Density-matrix bounds for triplet BAs as its bond stretches, (8e, 8o)

The bond length is set to r = 1.6, 1.85, 2.2, 2.7, 3.1, 3.7 and 4.6 Å. At each point H is the Coulomb Hamiltonian of 8 electrons in the 8 natural orbitals of a ³B₂ CASSCF/def2-SVP solution, with 15 inner orbitals (8 a₁, 1 a₂, 3 b₁, 3 b₂) kept full. The orbitals are instead those of ³A₂ at 2.7, 3.1, 3.7 and 4.6 Å. This finite model is defined by its integrals in double precision, and its lower bounds say nothing about the continuum.

Orbitals at 1.85 Å (C2v labels; main atomic weights):
1 (a₁): mainly s (σ); As 4s 75%, B 2s 12%
2 (a₁): σ; As 4p 54%, B 2s 32%
3 (b₁): π; As 4p 66%, B 2p 34%
4 (a₁): σ on B; B 2p 55%, B 2s 36%
5 (b₂): π; As 4p 68%, B 2p 31%
6 (b₁): π*; B 2p 65%, As 4p 34%
7 (b₂): π*; B 2p 64%, As 4p 31%
8 (a₁): σ*; As 4p 36%, B 2p 26%, B 2s 18%

E(r) is H's lowest triplet eigenvalue, in millihartree (mEh) from −2258.457 hartree. The correlation energy will mean its depth below Φ, the high-spin determinant of these orbitals with most weight in that state. How do the lower bounds hold up along this path, and what do they prove about its shape?

Energy bounds are rounded outwards (lower ones down, upper ones up). The gaps and percentages that follow come from the printed numbers.

⟨H⟩ is linear in the one- and two-electron density matrices (the moments), so its minimum under conditions that every state obeys is a lower bound, here certified in interval arithmetic. The minimizing moments are called the optimum. With annihilators a, occupations n = a†a and their total N, ⟨B†B⟩ ≥ 0 for any linear combination B of monomials aa (D), a†a† (Q) or a†a (G). For aaa (T1) or a†aa (T2), the three-electron terms cancel in ⟨B†B + BB†⟩ ≥ 0. With S_z = S = 1, the sum rules are ⟨X(N↑ − 5)⟩ = ⟨X(N↓ − 3)⟩ = ⟨XS₊⟩ = 0 for X = 1 or a†a.

Full CI gives the trial state Ψ, which is numerically exact, so the gaps below are the lower bounds' own slack.
r | state | natural occupations | weight of Φ | correlation energy | E ≤
1.6 Å | ³B₂ | 1.99 1.96 1.94 1.00 0.99 0.07 0.04 0.02 | 0.93 | 66.8 | −29.907
1.85 Å | ³B₂ | 1.99 1.95 1.91 1.00 0.98 0.10 0.05 0.03 | 0.90 | 79.0 | −79.029
2.2 Å | ³B₂ | 1.99 1.91 1.86 1.01 0.97 0.15 0.06 0.05 | 0.85 | 98.1 | −53.18
2.7 Å | ³A₂ | 2.00 1.90 1.83 1.00 1.00 0.14 0.07 0.07 | 0.85 | 76.6 | −23.955
3.1 Å | ³A₂ | 2.00 1.89 1.68 1.00 1.00 0.31 0.06 0.06 | 0.75 | 93.2 | −5.730
3.7 Å | ³A₂ | 2.00 1.89 1.36 1.00 1.00 0.64 0.06 0.06 | 0.53 | 132 | 5.562
4.6 Å | ³A₂ | 2.00 1.89 1.12 1.00 1.00 0.88 0.06 0.06 | 0.38 | 180 | 8.660
At 3.7 Å and 4.6 Å, Φ is a poor reference. It may lie well above the Hartree–Fock determinant, which would make the relative gaps there look smaller.

Lower bounds, with each gap as a share of the correlation energy:
r | DQ | DQG | DQG+T1 | DQG+T1+T2
1.6 Å | −562 (797%) | −49.67 (30%) | −39.08 (14%) | −30.687 (1.2%)
1.85 Å | −755 (856%) | −101.5 (28%) | −90.83 (15%) | −80.453 (1.8%)
2.2 Å | −993 (958%) | −81.8 (29%) | −70.80 (18%) | −56.35 (3.2%)
2.7 Å | −1171 (1497%) | −39.26 (20%) | −32.69 (11%) | −24.459 (0.66%)
3.1 Å | −1300 (1389%) | −19.43 (15%) | −13.80 (8.7%) | −6.117 (0.42%)
3.7 Å | −1446 (1100%) | −5.88 (8.7%) | −1.92 (5.7%) | 5.019 (0.41%)
4.6 Å | −1599 (893%) | −1.57 (5.7%) | 1.42 (4.0%) | 7.787 (0.49%)
mean seconds | 0.3 | 0.5 | 1.1 | 8.0

Next is the DQG optimum, uncertified. An eigenvalue is the least value of a condition's mean square over B with coefficients of norm 1 (– if above −10⁻⁵). At 1.6 Å, 1.85 Å, 2.2 Å, 3.7 Å and 4.6 Å another triplet is so close that the optimum may resemble a mixture of states.
r | DQG gap | largest difference from Ψ's occupations | T1 eigenvalue | T2 eigenvalue | gap closed by T1
1.6 Å | 19.763 | 0.37 | −0.017 | −0.023 | 54%
1.85 Å | 22.471 | 0.40 | −0.022 | −0.028 | 47%
2.2 Å | 28.62 | 0.47 | −0.030 | −0.037 | 38%
2.7 Å | 15.305 | 0.15 | −0.020 | −0.042 | 43%
3.1 Å | 13.70 | 0.10 | −0.022 | −0.050 | 41%
3.7 Å | 11.442 | 0.11 | −0.027 | −0.061 | 35%
4.6 Å | 10.23 | 0.11 | −0.034 | −0.071 | 29%

At 1.85 Å, Ψ has the leading weights |22211000⟩ 0.900, |22011200⟩ 0.021, |22110110⟩ 0.014 (digits are occupations of that point's natural orbitals, in order). The DQG optimum violates T1, for example on orbitals 3 [π] and 6 [π*]. For B = a₆↑a₃↓a₃↑ (braces are anticommutators), {B†, B} = n₃↑n₃↓n₆↑ + (1−n₃↑)(1−n₃↓)(1−n₆↑) = 1 − n₃↑ − n₃↓ − n₆↑ + n₃↑n₃↓ + n₃↑n₆↑ + n₃↓n₆↑ has the mean 0.005 in Ψ, but −0.010 in that optimum. Alone, this inequality gains next to nothing.

That optimum also violates T2, for example on orbitals 3, 5 [π] and 6, 7 [π*]. Take B₁ = a†₅↑a₃↓a₃↑ and B₂ = a†₇↑a₆↑a₃↓.
rounded mean of | Ψ | DQG
{B₁†, B₁} = n₃↑n₃↓(1−n₅↑) + (1−n₃↑)(1−n₃↓)n₅↑ = n₅↑ + n₃↑n₃↓ − n₃↑n₅↑ − n₃↓n₅↑ | 0.033 | 0.037
{B₂†, B₂} = n₃↓n₆↑(1−n₇↑) + (1−n₃↓)(1−n₆↑)n₇↑ | 0.024 | 0.013
{B₁†, B₂} = −[n₃↓ + (1−n₃↓)]a†₃↑a†₇↑a₆↑a₅↑ = −a†₃↑a†₇↑a₆↑a₅↑ | −0.023 | −0.034
In the last column the cross term's size exceeds the Cauchy–Schwarz limit √(0.037×0.013) = 0.022. For B = B₁ + B₂, ⟨B†B + BB†⟩ = 0.037 + 0.013 − 2×0.034 = −0.018, against 0.011 in Ψ. Alone, this 2×2 block gains next to nothing.

At 2.2 Å, where the DQG gap is largest in mEh, Ψ has the leading weights |22211000⟩ 0.849, |22011200⟩ 0.031, |22111100⟩ 0.017. The DQG optimum violates T1, for example on orbitals 5 [π] and 7 [π*]. For B = a₇↑a₅↓a₅↑, {B†, B} = n₅↑n₅↓n₇↑ + (1−n₅↑)(1−n₅↓)(1−n₇↑) = 1 − n₅↑ − n₅↓ − n₇↑ + n₅↑n₅↓ + n₅↑n₇↑ + n₅↓n₇↑ has the mean 0.009 in Ψ, but −0.016 in that optimum. Alone, this inequality gains next to nothing.

That optimum also violates T2, for example on orbitals 3, 5 [π] and 6, 7 [π*]. Take B₁ = a†₆↑a₅↓a₅↑, B₂ = a†₆↑a₇↑a₅↓ and B₃ = a†₃↑a₅↓a₅↑.
rounded mean of | Ψ | DQG
{B₁†, B₁} = n₅↑n₅↓(1−n₆↑) + (1−n₅↑)(1−n₅↓)n₆↑ = n₆↑ + n₅↑n₅↓ − n₅↑n₆↑ − n₅↓n₆↑ | 0.017 | 0.290
{B₂†, B₂} = n₅↓(1−n₆↑)n₇↑ + (1−n₅↓)n₆↑(1−n₇↑) | 0.076 | 0.052
{B₃†, B₃} = (1−n₃↑)n₅↑n₅↓ + n₃↑(1−n₅↑)(1−n₅↓) | 0.026 | 0.034
{B₁†, B₂} = −[n₅↓(1−n₆↑) − (1−n₅↓)n₆↑]a†₅↑a₇↑ = −(n₅↓ − n₆↑)a†₅↑a₇↑ | 0.011 | 0.061
{B₁†, B₃} = −[n₅↑n₅↓ − (1−n₅↑)(1−n₅↓)]a†₃↑a₆↑ = (1 − n₅↑ − n₅↓)a†₃↑a₆↑ | −0.006 | 0.042
{B₂†, B₃} = −[n₅↓ + (1−n₅↓)]a†₃↑a†₇↑a₆↑a₅↑ = −a†₃↑a†₇↑a₆↑a₅↑ | −0.032 | −0.036
For B = B₁ − 2B₂ − 2B₃, the last column gives ⟨B†B + BB†⟩ = 0.290 + 4×0.052 + 4×0.034 − 4×0.061 − 4×0.042 − 8×0.036 = −0.066, against 0.149 in Ψ. Alone, this 3×3 block gains next to nothing.

At 4.6 Å, Ψ has the leading weights |22211000⟩ 0.378, |22111100⟩ 0.302, |22011200⟩ 0.263. The DQG optimum violates T2, for example on orbitals 2 [B 2sσ], 3 [σ] and 6 [σ*]. Take B₁ = a†₂↑a₃↑a₂↓ and B₂ = a†₂↑a₆↑a₂↓.
rounded mean of | Ψ | DQG
{B₁†, B₁} = (1−n₂↑)n₂↓n₃↑ + n₂↑(1−n₂↓)(1−n₃↑) = n₂↑ − n₂↑n₂↓ − n₂↑n₃↑ + n₂↓n₃↑ | 0.000 | −0.002
{B₂†, B₂} = (1−n₂↑)n₂↓n₆↑ + n₂↑(1−n₂↓)(1−n₆↑) | 0.000 | −0.007
{B₁†, B₂} = [(1−n₂↑)n₂↓ − n₂↑(1−n₂↓)]a†₃↑a₆↑ = −(n₂↑ − n₂↓)a†₃↑a₆↑ | 0.000 | −0.022
The last column's −0.007 for B₂ is already impossible, and the cross term makes it worse. For B = B₁ + B₂, ⟨B†B + BB†⟩ = −0.002 − 0.007 − 2×0.022 = −0.053, against 0.000 in Ψ. Alone, this 2×2 block, the better of two tried, gives E ≥ −1.34, closing 2.2% of the gap.

One point's lower bound and another's upper bound enclose E(4.6 Å) − E(1.85 Å), which the trial energies put at 87.689.
conditions | at least | at most | width over that
DQG | −1.57 − (−79.029) = 77.459 | 8.660 − (−101.5) = 110.16 | 37%
DQG+T1 | 1.42 − (−79.029) = 80.449 | 8.660 − (−90.83) = 99.49 | 22%
DQG+T1+T2 | 7.787 − (−79.029) = 86.816 | 8.660 − (−80.453) = 89.113 | 2.6%
DQG+T1 proves that 1.85 Å is the lowest of these points in this orbital space, whereas DQG cannot rule out 2.2 Å.